Which types of cubic operator raise the lower bound

Example 1: MnF₂ (sextet), in 6-31G

MnF₂, bent to 120°. Its nuclei are fixed at these points, in Å:
Mn 0 0 0.377
F2 0 1.559 −0.523
F3 0 −1.559 −0.523
We keep 21 electrons in 34 localized ROHF/6-31G orbitals of the sextet, and freeze 22 core electrons. Filled in Hartree–Fock: 1 = s(F2), 2 = p(F2), 3 = px(F2), 4 = p′(F2), 5 = s(F3), 6 = p(F3), 7 = px(F3), 8 = p′(F3). Half filled: 9 = dxz(Mn), 10 = d(Mn), 11 = dxy(Mn), 12 = d′(Mn), 13 = dyz(Mn). Empty: 14 = s(Mn). Outer (empty, and beyond the valence shells): 15–26 = s, px, py, pz, px′, py′, pz′, dxy, dyz, dz², dxz, dx²−y² on Mn; 27–30 = s, px, py, pz on F2; 31–34 = s, px, py, pz on F3.

H is the Hamiltonian in these orbitals, defined by its integrals rounded to doubles, and E₀ is its lowest sextet energy, in this finite basis and not the continuum. Energies are in millihartree, measured from the Hartree–Fock energy, rounded to −1348.64158 hartree. Hartree–Fock means the solution that our iterations reach, which need not be the lowest. Bounds are proved, rounding errors included, and other numbers are only computed. The bounds are rounded outwards, and the windows between them come from the printed numbers, as do percentages. A solve can stop short of its optimum, usually by under 0.1 millihartree, so two solves of the same program can differ slightly.

A lower bound L comes from a semidefinite program that writes H − L as a sum of squares, plus terms that vanish at this electron number and spin. The P, Q and G conditions supply the squares O†O in which O is a sum of terms a_p a_q (P), of terms a†_p a†_q (Q), or of terms a†_p a_q and a constant (G). The T2′ condition supplies (C + u)†(C + u) + (C + v)(C + v)†, whose three-body parts cancel. Here C is a sum of cubic terms a†_p a_q a_r, and u and v are sums of single annihilators. We take the state with S_z = S, and use the terms of T2′ that change S_z by ½. The dual program minimizes the energy over one- and two-electron density matrices that give the vanishing terms a zero mean and no allowed square a negative one. No real state need have these relaxed density matrices. A square's mean is a quadratic form in its coefficients, so each condition says that this form's matrix has no negative eigenvalue. To write it, we normal-order the terms with respect to Hartree–Fock, and count distinct products of spin-orbital operators as orthonormal.

An upper bound comes from a trial state, for which we try two or more choices of orbitals and starting point, suggested by a rough solve with T2′, and keep the most promising. Apart from the bound, we compute the state's second-order perturbation correction, from a random sample of its terms if there are too many to sum.

A selected-CI trial state of about 1 million determinants in localized orbitals gives E₀ ≤ −311.3, and second-order perturbation theory would lower its energy by 8.1. P, Q and G give E₀ ≥ −374.7, so the window between the bounds is 63.4 wide.

The whole T2′ matrix has rows for 34³ = 39304 index triples pqr. It gives E₀ ≥ −321.8, a window of 10.5. We now build it up by type, with u and v ranging over all orbitals. We sort the orbitals into classes: d = 22–26 (outer d or f); f = 1–8 (filled); h = 9–13 (half filled); e = 14 (empty valence); o = 15–21, 27–34 (other outer). A pattern such as o†do stands for the terms a†_p a_q a_r with p in o, one of q and r in d and the other in o, and ∗ is any orbital. Each round tries adding each of several patterns, and keeps the one that gains most per new triple. We stop after 11 rounds, or sooner if we have 94% of the whole matrix's gain or fewer than three candidates.

Before trying a change, we find the lowest and the fifth-lowest eigenvalue of the enlarged T2′ matrix at the present relaxed density matrices, in thousandths. A negative eigenvalue is a violation, and any above −0.05 is shown as 0.

We consider the patterns with at most one ∗. A round's candidates are those that hold under 45% of all triples and would add something, counting as one any that would add the same triples. If that makes 20 or more, we cut them down to those that would add at least 10% to our triples, or at least 2% of all triples. If there are more than twelve candidates, we make a quick estimate of the lowest eigenvalue with each, and try the seven with the lowest ratio of that to (new triples)^0.6, and four others at random.

Round 1. We try 11 of the 115 candidates.
pattern | new triples | lowest eigenvalue | fifth
f†df | 640 | 0 | 0
f†f∗ | 3840 | −4.6 | −3.0
f†h∗ | 2520 | −4.3 | −2.4
f†oo | 1800 | −1.9 | 0
f†o∗ | 6360 | −5.4 | −4.0
h†dd | 125 | 0 | 0
h†he | 50 | 0 | 0
h†e∗ | 335 | 0 | 0
o†ff | 960 | −1.8 | −0.8
∗†ff | 2176 | −4.7 | −2.7
∗†fh | 2720 | −2.3 | −1.5
Gains (here and below, from the unrounded bounds), largest first: ∗†ff 8.7, f†o∗ 4.2, o†ff 2.5, f†f∗ 1.4, f†oo 0.70, ∗†fh 0.25, f†h∗ 0.16, f†df 0.00, h†dd 0.00, h†he 0.00, h†e∗ 0.00.
We add ∗†ff, which makes 2176 triples and gives E₀ ≥ −366.0, a window of 54.7.

Round 2, with ∗†ff. We try 11 of the 72 candidates.
pattern | new triples | lowest eigenvalue | fifth
f†fo | 1920 | −3.4 | −2.5
f†oo | 1800 | −2.4 | −0.9
h†dh | 250 | −2.0 | −0.6
h†fh | 400 | −4.2 | −2.2
h†ho | 750 | −4.3 | −2.2
h†h∗ | 1575 | −7.6 | −6.4
e†h∗ | 315 | −2.7 | −1.1
o†d∗ | 4725 | −2.2 | −1.4
o†hh | 375 | −3.6 | −0.9
∗†fh | 2720 | −10.2 | −7.1
∗†hh | 850 | −6.2 | −4.6
Gains, largest first: ∗†fh 9.6, h†h∗ 7.6, f†fo 5.2, ∗†hh 4.1, h†ho 4.0, h†fh 1.5, o†d∗ 1.5, f†oo 1.3, e†h∗ 1.0, h†dh 0.85, o†hh 0.80.
We add h†ho, which makes 2926 triples and gives E₀ ≥ −362.0, a window of 50.7.

Round 3, with ∗†ff and h†ho. We try 11 of the 65 candidates.
pattern | new triples | lowest eigenvalue | fifth
h†fh | 400 | −2.8 | −1.3
h†h∗ | 825 | −5.8 | −2.8
e†d∗ | 315 | −0.2 | −0.1
e†f∗ | 416 | −2.4 | −1.3
e†h∗ | 315 | −2.5 | −0.6
o†d∗ | 4725 | −1.4 | −1.1
∗†df | 2720 | −1.0 | −0.8
∗†fh | 2720 | −7.6 | −4.9
∗†fe | 544 | −3.0 | −1.6
∗†hh | 850 | −5.0 | −3.2
∗†eo | 1020 | −1.4 | −1.2
Gains, largest first: ∗†fh 9.6, ∗†hh 3.8, h†h∗ 3.6, h†fh 1.6, ∗†fe 1.6, o†d∗ 1.4, e†f∗ 1.3, e†h∗ 1.1, ∗†eo 1.1, ∗†df 1.0, e†d∗ 0.16.
We add ∗†hh, which makes 3776 triples and gives E₀ ≥ −358.1, a window of 46.8.

Round 4, with ∗†ff, h†ho and ∗†hh. We try 11 of the 56 candidates.
pattern | new triples | lowest eigenvalue | fifth
f†e∗ | 536 | −2.3 | −0.8
h†df | 400 | −1.0 | −0.3
h†fh | 400 | −2.6 | −1.6
h†h∗ | 700 | −3.3 | −1.9
e†f∗ | 416 | −1.6 | −1.2
o†dh | 750 | −0.4 | −0.2
o†d∗ | 4725 | −1.2 | −1.0
o†fh | 1200 | −3.0 | −2.0
∗†fh | 2720 | −7.6 | −4.6
∗†fe | 544 | −3.0 | −1.5
∗†eo | 1020 | −1.4 | −1.0
Gains, largest first: ∗†fh 12.6, o†fh 5.5, h†h∗ 3.3, h†fh 2.5, ∗†fe 2.0, o†d∗ 1.8, e†f∗ 1.5, f†e∗ 1.1, ∗†eo 1.1, h†df 0.58, o†dh 0.27.
We add h†fh, which makes 4176 triples and gives E₀ ≥ −355.6, a window of 44.3.

Round 5, with ∗†ff, h†ho, ∗†hh and h†fh. We try 11 of the 49 candidates.
pattern | new triples | lowest eigenvalue | fifth
f†f∗ | 3328 | −4.4 | −2.5
f†h∗ | 2320 | −2.8 | −1.5
f†e∗ | 536 | −2.1 | −0.7
f†oo | 1800 | −2.6 | −1.7
o†fh | 1200 | −3.2 | −2.2
o†f∗ | 6240 | −4.9 | −4.5
o†h∗ | 4350 | −3.9 | −2.8
o†e∗ | 1005 | −2.2 | −1.5
o†oo | 3375 | −1.9 | −1.5
∗†fh | 2320 | −5.7 | −2.8
∗†fe | 544 | −2.9 | −1.4
Gains, largest first: o†f∗ 14.0, ∗†fh 10.1, o†h∗ 7.7, f†f∗ 6.5, o†fh 6.3, f†h∗ 2.8, o†oo 2.5, o†e∗ 1.9, ∗†fe 1.7, f†oo 1.2, f†e∗ 0.97.
We add o†fh, which makes 5376 triples and gives E₀ ≥ −349.3, a window of 38.0.

Round 6, with ∗†ff, h†ho, ∗†hh, h†fh and o†fh. We try 11 of the 46 candidates.
pattern | new triples | lowest eigenvalue | fifth
d†h∗ | 1450 | −1.6 | −1.3
f†df | 640 | −0.4 | −0.2
f†do | 1200 | −0.1 | 0
f†f∗ | 3328 | −4.9 | −2.7
f†oo | 1800 | −2.5 | −1.5
h†d∗ | 1575 | −1.8 | −1.1
o†fo | 3600 | −3.8 | −2.8
o†f∗ | 5040 | −4.6 | −3.2
o†e∗ | 1005 | −2.5 | −1.6
∗†fh | 1120 | −2.5 | −1.5
∗†fe | 544 | −3.2 | −1.7
Gains, largest first: o†f∗ 7.7, f†f∗ 6.5, o†fo 5.6, ∗†fh 3.8, d†h∗ 3.1, o†e∗ 1.8, ∗†fe 1.7, h†d∗ 1.4, f†oo 1.3, f†df 0.47, f†do 0.03.
We add ∗†fh, which makes 6496 triples and gives E₀ ≥ −345.5, a window of 34.2.

Round 7, with ∗†ff, h†ho, ∗†hh, h†fh, o†fh and ∗†fh. We try 11 of the 42 candidates.
pattern | new triples | lowest eigenvalue | fifth
d†d∗ | 1575 | −1.7 | −1.1
d†ho | 750 | −0.4 | −0.2
d†h∗ | 1050 | −1.8 | −1.3
d†o∗ | 3975 | −1.2 | −0.8
f†fo | 1920 | −2.4 | −1.8
f†f∗ | 2688 | −4.0 | −2.1
f†oo | 1800 | −2.4 | −1.4
h†d∗ | 1575 | −2.1 | −1.4
h†f∗ | 1680 | −1.5 | −1.1
o†f∗ | 5040 | −4.2 | −3.2
o†e∗ | 1005 | −2.2 | −1.5
Gains, largest first: o†f∗ 8.1, f†f∗ 5.7, f†fo 4.3, d†o∗ 1.8, o†e∗ 1.8, d†d∗ 1.6, d†h∗ 1.6, f†oo 1.3, h†f∗ 1.2, h†d∗ 1.0, d†ho 0.44.
We add f†fo, which makes 8416 triples and gives E₀ ≥ −341.2, a window of 29.9.

Round 8, with ∗†ff, h†ho, ∗†hh, h†fh, o†fh, ∗†fh and f†fo. We try 11 of the 36 candidates.
pattern | new triples | lowest eigenvalue | fifth
d†fo | 1200 | −0.7 | −0.4
d†h∗ | 1050 | −1.6 | −1.2
d†oo | 1125 | −0.2 | −0.1
f†oo | 1800 | −1.9 | −1.0
h†d∗ | 1575 | −2.1 | −1.3
h†f∗ | 1680 | −1.2 | −1.0
o†e∗ | 1005 | −2.1 | −1.0
o†o∗ | 11925 | −4.2 | −2.6
∗†dd | 850 | −1.0 | −0.7
∗†dh | 1700 | −1.5 | −1.2
∗†eo | 1020 | −2.1 | −0.7
Gains, largest first: o†o∗ 9.1, o†e∗ 1.9, ∗†dh 1.7, d†h∗ 1.6, f†oo 1.3, h†f∗ 1.2, ∗†eo 1.1, h†d∗ 0.99, d†fo 0.65, d†oo 0.33, ∗†dd 0.25.
We add o†e∗, which makes 9421 triples and gives E₀ ≥ −339.3, a window of 28.0.

Round 9, with ∗†ff, h†ho, ∗†hh, h†fh, o†fh, ∗†fh, f†fo and o†e∗. We try 11 of the 34 candidates.
pattern | new triples | lowest eigenvalue | fifth
d†d∗ | 1575 | −1.3 | −1.1
d†h∗ | 1050 | −1.8 | −1.2
f†do | 1200 | −0.2 | 0
f†h∗ | 1680 | −1.0 | −0.3
f†oo | 1800 | −1.9 | −1.5
f†o∗ | 4440 | −2.6 | −2.1
h†d∗ | 1575 | −2.3 | −1.4
o†f∗ | 4800 | −2.2 | −1.7
∗†dd | 850 | −1.2 | −0.8
∗†dh | 1700 | −1.6 | −1.3
∗†oo | 7650 | −2.4 | −1.8
Gains, largest first: o†f∗ 6.2, ∗†oo 4.0, f†o∗ 3.9, ∗†dh 1.8, f†oo 1.7, d†h∗ 1.6, d†d∗ 1.6, h†d∗ 1.0, f†h∗ 0.66, ∗†dd 0.34, f†do 0.05.
We add d†h∗, which makes 10471 triples and gives E₀ ≥ −337.7, a window of 26.4.

Round 10, with ∗†ff, h†ho, ∗†hh, h†fh, o†fh, ∗†fh, f†fo, o†e∗ and d†h∗. We try 11 of the 33 candidates.
pattern | new triples | lowest eigenvalue | fifth
d†d∗ | 1325 | −0.6 | −0.3
d†o∗ | 3225 | −0.7 | −0.6
f†h∗ | 1680 | −0.7 | −0.2
f†oo | 1800 | −1.6 | −1.4
f†o∗ | 4440 | −2.3 | −1.9
h†d∗ | 1575 | −1.0 | −0.6
e†o∗ | 795 | −0.8 | −0.5
o†fo | 3600 | −1.9 | −1.4
o†f∗ | 4800 | −2.0 | −1.4
∗†dd | 850 | −0.2 | −0.1
∗†fo | 6240 | −2.3 | −1.8
Gains, largest first: ∗†fo 7.4, o†f∗ 6.2, o†fo 5.7, f†o∗ 4.1, f†oo 1.8, d†o∗ 1.3, h†d∗ 0.90, e†o∗ 0.89, f†h∗ 0.67, d†d∗ 0.66, ∗†dd 0.21.
We add o†fo, which makes 14071 triples and gives E₀ ≥ −332.0, a window of 20.7.

Round 11, with ∗†ff, h†ho, ∗†hh, h†fh, o†fh, ∗†fh, f†fo, o†e∗, d†h∗ and o†fo. We try 11 of the 31 candidates.
pattern | new triples | lowest eigenvalue | fifth
f†h∗ | 1680 | −1.0 | −0.7
f†o∗ | 4440 | −1.4 | −1.0
h†f∗ | 1680 | −0.7 | −0.5
h†o∗ | 3225 | −0.6 | −0.4
e†o∗ | 795 | −0.5 | −0.3
o†ho | 2250 | −1.0 | −0.6
o†h∗ | 3000 | −1.1 | −0.7
o†o∗ | 7875 | −1.3 | −1.1
∗†dh | 1450 | −0.3 | −0.3
∗†fo | 2640 | −1.0 | −0.7
∗†ho | 3600 | −1.1 | −0.7
Gains, largest first: o†o∗ 3.2, f†o∗ 2.8, ∗†ho 2.3, o†h∗ 2.0, ∗†fo 1.8, o†ho 1.7, f†h∗ 1.2, h†o∗ 1.2, h†f∗ 1.0, e†o∗ 0.97, ∗†dh 0.95.
We add e†o∗, which makes 14866 triples and gives E₀ ≥ −331.1, a window of 19.8.

So 38% of the triples gain 43.6 of the possible 52.9, or 82%.

Example 2: NiF²⁺ at 1.63 Å (quartet), in 6-31G

The definitions and methods carry over from above, with every symbol now referring to this example.

NiF²⁺, with its nuclei 1.63 Å apart along z. We keep 15 electrons in 26 localized ROHF/6-31G orbitals of the quartet, and freeze 20 core electrons. Filled in Hartree–Fock: 1 = dyz(Ni), 2 = d(Ni), 3 = dxy(Ni), 4 = s(F), 5 = pz(F), 6 = px(F). Half filled: 7 = dxz(Ni), 8 = d′(Ni), 9 = py(F). Empty: 10 = s(Ni). Outer (empty, and beyond the valence shells): 11–22 = s, px, py, pz, px′, py′, pz′, dxy, dyz, dz², dxz, dx²−y² on Ni; 23–26 = s, px, py, pz on F.

H is the Hamiltonian in these orbitals, defined by its integrals rounded to doubles, and E₀ is its lowest quartet energy, in this finite basis and not the continuum. Energies are in millihartree, measured from the Hartree–Fock energy, rounded to −1605.08930 hartree.

A selected-CI trial state of about 1 million determinants in natural orbitals gives E₀ ≤ −226.6, and second-order perturbation theory would lower its energy by 1.3. P, Q and G give E₀ ≥ −299.1, so the window between the bounds is 72.5 wide.

The whole T2′ matrix has rows for 26³ = 17576 index triples pqr. It gives E₀ ≥ −236.9, a window of 10.3. We now build it up by type, with u and v ranging over all orbitals. We sort the orbitals into classes: d = 1–3, 7, 8 (valence d); f = 4–6 (other filled); h = 9 (other half filled); e = 10–26 (empty). A pattern such as e†de stands for the terms a†_p a_q a_r with p in e, one of q and r in d and the other in e, and ∗ is any orbital. Each round tries adding each of several patterns, and keeps the one that gains most.

We consider the patterns with at most one ∗. If there are more than twelve candidates, we make a quick estimate of the lowest eigenvalue with each, and try the seven with the lowest estimates, and four others at random.

Round 1. We try 11 of the 65 candidates.
pattern | new triples | lowest eigenvalue | fifth
d†dd | 125 | −65.5 | −0.5
d†df | 150 | −17.1 | 0
d†d∗ | 1175 | −110.9 | −44.0
d†f∗ | 735 | −23.6 | −9.1
f†d∗ | 705 | −23.2 | −2.0
f†fe | 306 | −0.5 | 0
f†e∗ | 1785 | −6.0 | −1.3
e†ee | 4913 | −0.3 | 0
∗†dd | 650 | −96.4 | −33.7
∗†df | 780 | −23.7 | −8.1
∗†he | 884 | −1.2 | −0.6
Gains (here and below, from the unrounded bounds), largest first: ∗†dd 11.4, d†d∗ 4.3, d†dd 1.8, f†e∗ 1.3, f†d∗ 0.90, d†f∗ 0.23, ∗†df 0.16, ∗†he 0.05, d†df 0.03, f†fe 0.01, e†ee 0.00.
We add ∗†dd, which makes 650 triples and gives E₀ ≥ −287.7, a window of 61.1.

Round 2, with ∗†dd. We try 11 of the 43 candidates.
pattern | new triples | lowest eigenvalue | fifth
d†d∗ | 1050 | −28.0 | −9.3
d†e∗ | 2975 | −5.5 | −3.4
f†d∗ | 630 | −36.6 | −11.9
f†h∗ | 153 | −32.0 | −4.5
h†d∗ | 210 | −33.4 | −9.0
h†f∗ | 147 | −27.8 | −1.2
h†ee | 289 | −0.2 | 0
e†he | 578 | −1.2 | −0.4
∗†df | 780 | −44.4 | −23.3
∗†dh | 260 | −40.3 | −14.9
∗†fh | 156 | −4.8 | −1.3
Gains, largest first: ∗†df 7.3, d†e∗ 5.2, d†d∗ 5.1, ∗†dh 4.1, f†d∗ 3.5, f†h∗ 1.8, h†d∗ 1.6, h†f∗ 1.5, ∗†fh 0.86, e†he 0.31, h†ee 0.02.
We add ∗†df, which makes 1430 triples and gives E₀ ≥ −280.5, a window of 53.9.

Round 3, with ∗†dd and ∗†df. We try 11 of the 35 candidates.
pattern | new triples | lowest eigenvalue | fifth
d†d∗ | 900 | −11.7 | −2.0
d†h∗ | 255 | −11.5 | −2.1
f†h∗ | 153 | −10.0 | −1.9
h†d∗ | 180 | −4.3 | −0.9
e†f∗ | 1989 | −8.1 | −4.1
e†h∗ | 867 | −6.9 | −1.6
∗†dh | 260 | −18.1 | −4.2
∗†de | 4420 | −11.0 | −4.5
∗†ff | 234 | −6.9 | −4.3
∗†fe | 2652 | −9.5 | −3.4
∗†ee | 7514 | −5.4 | −2.9
Gains, largest first: e†f∗ 9.6, ∗†de 8.6, ∗†fe 8.4, ∗†ee 5.0, ∗†ff 4.1, ∗†dh 3.9, d†d∗ 3.3, e†h∗ 3.3, d†h∗ 2.2, f†h∗ 1.2, h†d∗ 0.53.
We add e†f∗, which makes 3419 triples and gives E₀ ≥ −270.9, a window of 44.3.

Round 4, with ∗†dd, ∗†df and e†f∗. We try 11 of the 21 candidates.
pattern | new triples | lowest eigenvalue | fifth
d†de | 850 | −1.5 | −0.7
d†d∗ | 900 | −9.5 | −3.9
d†f∗ | 585 | −3.3 | −1.4
f†d∗ | 540 | −6.6 | −1.3
f†e∗ | 1785 | −5.5 | −2.7
h†e∗ | 595 | −2.5 | −1.0
e†de | 2890 | −5.2 | −2.7
e†d∗ | 3060 | −5.4 | −2.8
e†h∗ | 765 | −4.0 | −1.4
e†ee | 4913 | −2.0 | −1.3
∗†de | 4420 | −6.9 | −3.6
Gains, largest first: ∗†de 10.2, e†d∗ 8.0, e†de 6.1, e†h∗ 6.0, f†e∗ 5.9, d†d∗ 4.6, d†f∗ 4.3, e†ee 3.4, d†de 2.7, h†e∗ 2.5, f†d∗ 2.1.
We add ∗†de, which makes 7839 triples and gives E₀ ≥ −260.7, a window of 34.1.

Round 5, with ∗†dd, ∗†df, e†f∗ and ∗†de. We try 11 of the 13 candidates.
pattern | new triples | lowest eigenvalue | fifth
d†fe | 510 | −0.6 | −0.2
d†f∗ | 585 | −2.2 | −0.8
d†ee | 1445 | −1.0 | −0.8
f†ee | 867 | −1.0 | −0.3
f†e∗ | 1275 | −4.1 | −1.2
h†e∗ | 425 | −1.5 | −0.8
e†he | 578 | −1.8 | −0.9
e†h∗ | 765 | −3.6 | −1.3
∗†fe | 918 | −2.6 | −1.1
∗†he | 884 | −2.6 | −1.4
∗†ee | 7514 | −2.6 | −1.3
Gains, largest first: e†h∗ 6.4, ∗†ee 6.0, ∗†he 5.1, f†e∗ 4.4, ∗†fe 3.6, d†f∗ 3.3, e†he 2.8, h†e∗ 2.0, d†ee 1.2, f†ee 1.1, d†fe 0.85.
We add e†h∗, which makes 8604 triples and gives E₀ ≥ −254.3, a window of 27.7.

Round 6, with ∗†dd, ∗†df, e†f∗, ∗†de and e†h∗.
pattern | new triples | lowest eigenvalue | fifth
d†fe | 510 | −0.5 | −0.3
d†f∗ | 585 | −2.2 | −0.8
d†ee | 1445 | −0.8 | −0.8
d†e∗ | 2125 | −1.2 | −1.0
f†ee | 867 | −0.7 | −0.3
f†e∗ | 1275 | −3.2 | −1.3
h†e∗ | 425 | −1.0 | −0.5
e†ee | 4913 | −0.8 | −0.4
∗†fe | 918 | −2.3 | −1.1
∗†ee | 7514 | −1.5 | −1.0
Gains, largest first: f†e∗ 4.4, ∗†ee 4.3, ∗†fe 3.8, d†f∗ 3.6, d†e∗ 2.6, e†ee 1.9, h†e∗ 1.4, d†ee 1.1, f†ee 1.0, d†fe 0.98.
We add f†e∗, which makes 9879 triples and gives E₀ ≥ −249.9, a window of 23.3.

Round 7, with ∗†dd, ∗†df, e†f∗, ∗†de, e†h∗ and f†e∗.
pattern | new triples | lowest eigenvalue | fifth
d†fe | 510 | −0.5 | −0.2
d†f∗ | 585 | −2.2 | −0.7
d†ee | 1445 | −0.7 | −0.6
d†e∗ | 2125 | −1.1 | −0.8
h†e∗ | 425 | −0.7 | −0.4
e†ee | 4913 | −0.6 | −0.4
∗†fe | 612 | −0.6 | −0.4
∗†ee | 6647 | −0.9 | −0.8
Gains, largest first: d†f∗ 3.3, ∗†ee 3.2, d†e∗ 2.3, e†ee 1.6, h†e∗ 1.5, ∗†fe 1.2, d†ee 1.1, d†fe 0.88.
We add d†f∗, which makes 10464 triples and gives E₀ ≥ −246.5, a window of 19.9.

Round 8, with ∗†dd, ∗†df, e†f∗, ∗†de, e†h∗, f†e∗ and d†f∗.
pattern | new triples | lowest eigenvalue | fifth
d†ee | 1445 | −0.6 | −0.5
d†e∗ | 1615 | −0.7 | −0.5
h†e∗ | 425 | −0.7 | −0.4
e†ee | 4913 | −0.5 | −0.4
∗†ee | 6647 | −0.8 | −0.6
Gains, largest first: ∗†ee 3.1, e†ee 1.8, h†e∗ 1.6, d†e∗ 1.3, d†ee 0.96.
We add ∗†ee, which makes 17111 triples and gives E₀ ≥ −243.4, a window of 16.8.

So 97% of the triples gain 55.7 of the possible 62.2, or 90%.